A parabolic quantum dot with Dresselhaus coupling in a magnetic field

An electron in the continuum plane has H = ½π² + ½r² + 1.25(σ_xπ_x − σ_yπ_y), with π = p + 0.75(−y, x) for a field B = 1.5, Pauli matrices σ and ħ = m = e = 1. Enclose E, the lowest level with J = L_z − σ_z/2 = −3/2.

Bounds, including intermediate ones, are rounded outwards (lower ones down, upper ones up). Relative gaps and percentages come from the printed numbers.

The Fock–Darwin frequencies are Ω = √(1 + 0.5625) = 1.25 and Ω ± B/2 = 2 and 0.5. With n₊ and n₋ circular quanta, L_z = n₊ − n₋ and the energy is 1.25 + 2n₊ + ½n₋. The coupling raises n₊ while turning ↓ to ↑, with the squared element (1.25·2)²(n₊ + 1)/1.25 = 5(n₊ + 1), and raises n₋ while turning ↑ to ↓, with 0.3125(n₋ + 1). The sector is a chain with energies aᵢ and bonds bᵢ from i to i + 1:
i | n₊, n₋, spin | aᵢ | bᵢ²
0 | 0, 1, ↑ | 1.75 | 0.625
1 | 0, 2, ↓ | 2.25 | 5
2 | 1, 2, ↑ | 4.25 | 0.9375
3 | 1, 3, ↓ | 4.75 | 10
4 | 2, 3, ↑ | 6.75 | 1.25
5 | 2, 4, ↓ | 7.25 | 15
6 | 3, 4, ↑ | 9.25 | 1.5625
7 | 3, 5, ↓ | 9.75 | 20
8 | 4, 5, ↑ | 11.75 | 1.875
9 | 4, 6, ↓ | 12.25 | 25

Read as a gauge field, the coupling costs 1.5625, and the diamagnetic inequality gives H ≥ 1 − 1.5625 = −0.5625. Completing a square on each mode instead leaves 1.25 − 2.5 for ↓ and 1.25 − 0.625 for ↑, so H ≥ −1.25.

Cutting the chain gives upper bounds. For lower bounds, Cauchy–Schwarz trades each bond b of the tail for shifts −w and −b²/w of its two sites. If the tail then stays above ε, there are at most as many levels below ε as negative pivots dᵢ = aᵢ − ε − bᵢ²/dᵢ₊₁.

Keep 4 sites, with w alternating between 2 and 0.26 from b₃ on. Site 4 becomes 6.75 − 0.26 − 10/2 ≥ 1.490, and site 5 becomes 7.25 − 2 − 1.25/0.26 ≥ 0.442. Every two sites these rise by 0 and 1.3. At ε = 0.366:
  d₃ = 4.384 − 2 ≈ 2.384
  d₂ = 3.884 − 0.9375/2.384 ≈ 3.490753
  d₁ = 1.884 − 5/3.490753 ≈ 0.451644
  d₀ = 1.384 − 0.625/0.451644 ≈ 0.00017
With no negative pivots, E ≥ 0.366. The plain cut at ε = 0.407 has
  d₃ = 4.343
  d₂ = 3.843 − 0.9375/4.343 ≈ 3.6271
  d₁ = 1.843 − 5/3.6271 ≈ 0.4645
  d₀ = 1.343 − 0.625/0.4645 ≈ −0.0025
With one negative pivot, E ≤ 0.407.

Keep 8 sites, with w alternating between 2 and 0.19 from b₇ on. Site 8 becomes 11.75 − 0.19 − 20/2 ≥ 1.5600000, and site 9 becomes 12.25 − 2 − 1.875/0.19 ≥ 0.3815789. Every two sites these rise by 0 and 0.86. At ε = 0.3779925:
  d₇ = 9.3720075 − 2 ≈ 7.372
  d₆ = 8.8720075 − 1.5625/7.372 ≈ 8.660057
  d₅ = 6.8720075 − 15/8.660057 ≈ 5.1399173
  d₄ = 6.3720075 − 1.25/5.1399173 ≈ 6.128812926
  d₃ = 4.3720075 − 10/6.128812926 ≈ 2.740370163
  d₂ = 3.8720075 − 0.9375/2.740370163 ≈ 3.529900433
  d₁ = 1.8720075 − 5/3.529900433 ≈ 0.455536952
  d₀ = 1.3720075 − 0.625/0.455536952 ≈ 0.00000025
With no negative pivots, E ≥ 0.3779925. The plain cut at ε = 0.3779958 has
  d₇ = 9.3720042
  d₆ = 8.8720042 − 1.5625/9.372 ≈ 8.705284
  d₅ = 6.8720042 − 15/8.705284 ≈ 5.148913
  d₄ = 6.3720042 − 1.25/5.148913 ≈ 6.1292345
  d₃ = 4.3720042 − 10/6.1292345 ≈ 2.7404791
  d₂ = 3.8720042 − 0.9375/2.7404791 ≈ 3.52991073
  d₁ = 1.8720042 − 5/3.52991073 ≈ 0.455537784
  d₀ = 1.3720042 − 0.625/0.455537784 ≈ −0.00000054
With one negative pivot, E ≤ 0.3779958.

In exact arithmetic, with gaps relative to the oscillator energy 1.25:
sites | first w | lower | upper | relative gap | seconds
1 | 1.9 | −0.2 | 1.8 | 1.6 | 0.02
2 | 2 | −0.1 | 1.2 | 1.0 | 0.04
3 | 0.4 | 0.364 | 0.453 | 0.071 | 0.04
4 | 2 | 0.366 | 0.407 | 0.033 | 0.04
5 | 0.26 | 0.3778 | 0.3797 | 0.0015 | 0.04
6 | 2 | 0.37789 | 0.37845 | 4.5e-4 | 0.04
8 | 2 | 0.3779925 | 0.3779958 | 2.6e-6 | 0.04
10 | 2 | 0.3779929610 | 0.3779929708 | 7.8e-9 | 0.05

The eigenstate's weights on sites 0 to 7 are about 0.1847, 0.5563, 0.2232, 0.0279, 0.0074, 3.5e-4, 7.0e-5 and 1.9e-6 (uncertified). They give ⟨σ_z⟩ ≈ −0.169. Second-order perturbation theory from site 0 gives 1.75 − 0.625/0.5 ≈ 0.500, which is above the best upper bound by 9.8% of 1.25.

The lowest level at six values of J:
J | without the coupling | lower | upper
3/2 | 3.25 | 0.89143 | 0.89144
1/2 | 1.25 | −0.24079 | −0.24078
−1/2 | 1.25 | 0.04514 | 0.04515
−3/2 | 1.75 | 0.37799 | 0.37800
−5/2 | 2.25 | 0.73580 | 0.73581
−7/2 | 2.75 | 1.10980 | 1.10981
Of these, J = 1/2 is the lowest.